Two strictly correlated electrons in a triple dot

In the continuous plane, the density ρ is a sum of normalized Gaussians ∝ exp(−a|r − R|²) with centres R on the z axis: weight 0.7 with a = 1 at z = 0, weight 0.6 with a = 4 at z = 2 and weight 0.7 with a = 4 at z = 4. At distance d the two electrons repel with 1/d. V is the least mean repulsion of any plan, a joint distribution of their positions with density ρ.

Bounds on V are rounded outwards (lower ones down, upper ones up). Percentages come from the printed numbers.

Let s be the distance from the z axis. Each electron has ⟨z⟩ = 2, a variance of 3.06 in z, and ⟨s²⟩ = 0.256. The mean d² is at most 4(3.06 + 0.256), which would need a fixed centre of mass. As 1/d is falling and convex in d², V ≥ 0.274, which misses by 15% of V (in percentages, the best upper bound below stands for V). Independent electrons would repel by 0.975 (uncertified).

Putting them on opposite sides of the axis keeps ρ and maximizes d² = (z − z′)² + (s + s′)², which leaves a transport problem in the half-plane of (z, s). On a mesh, a plan that pairs cells gives an upper bound. A bilinear Kantorovich potential with u(r) + u(r′) ≤ 1/d everywhere gives V ≥ ∫ρu. Both allow for the curvature of 1/d, at most 2/d³, inside the cells, and for the density beyond the mesh.
cells | V ≥ | V ≤ | gap/V | time
18×6 | 0.3058 | 0.3275 | 6.7% | 0.2 s
30×10 | 0.3202 | 0.3255 | 1.6% | 0.5 s
48×16 | 0.32301 | 0.32457 | 0.48% | 4 s
72×24 | 0.32366 | 0.32430 | 0.20% | 38 s
108×36 | 0.323885 | 0.324184 | 0.092% | 320 s

Moving the dots, with their shapes fixed (72×24 cells):
centres | V ≥ | V ≤
0, 0.5, 1 | 0.7356 | 0.7391
0, 1, 2 | 0.5399 | 0.5418
0, 3, 6 | 0.2297 | 0.2301

The rest is uncertified, from the finest mesh. For an electron at a given z, the table has the density per unit length, the mean number to its left, its partner's mean position and distance, u on and off the axis, and half the Hartree potential on the axis, which an independent partner would give. Only the potentials' slopes are comparable.
z | per length | number to the left | partner's z | distance | u, s = 0 | u, s = 0.4 | ½v_H
−1 | 0.15 | 0.06 | 2.1 | 3.3 | 0.011 | 0.007 | 0.57
−0.5 | 0.31 | 0.17 | 2.4 | 3.0 | 0.064 | 0.059 | 0.75
0 | 0.39 | 0.35 | 3.4 | 3.5 | 0.104 | 0.102 | 0.86
0.5 | 0.31 | 0.53 | 3.7 | 3.4 | 0.143 | 0.140 | 0.86
1 | 0.16 | 0.65 | 3.9 | 3.1 | 0.189 | 0.185 | 0.85
1.5 | 0.29 | 0.74 | 4.1 | 2.7 | 0.250 | 0.242 | 1.10
2 | 0.68 | 1.00 | 1.8 | 3.2 | 0.319 | 0.307 | 1.43
2.5 | 0.25 | 1.25 | −0.3 | 3.0 | 0.270 | 0.261 | 1.07
3 | 0.03 | 1.30 | −0.2 | 3.3 | 0.220 | 0.214 | 0.83
3.5 | 0.29 | 1.36 | 0.01 | 3.6 | 0.181 | 0.176 | 1.11
4 | 0.79 | 1.65 | 0.9 | 3.2 | 0.143 | 0.137 | 1.48
4.5 | 0.29 | 1.94 | 1.9 | 2.7 | 0.077 | 0.070 | 1.00

The plan has a correlation coefficient of −0.48 along the axis and −0.76 across it. Its mean d² is 9.960, against the limit of 13.3, and d has mean 3.132 and spread 0.39. With 1.30 electrons below z = 3, both lie on one side of it with probability 0.30; the least possible is 0.30, and independence gives 0.55.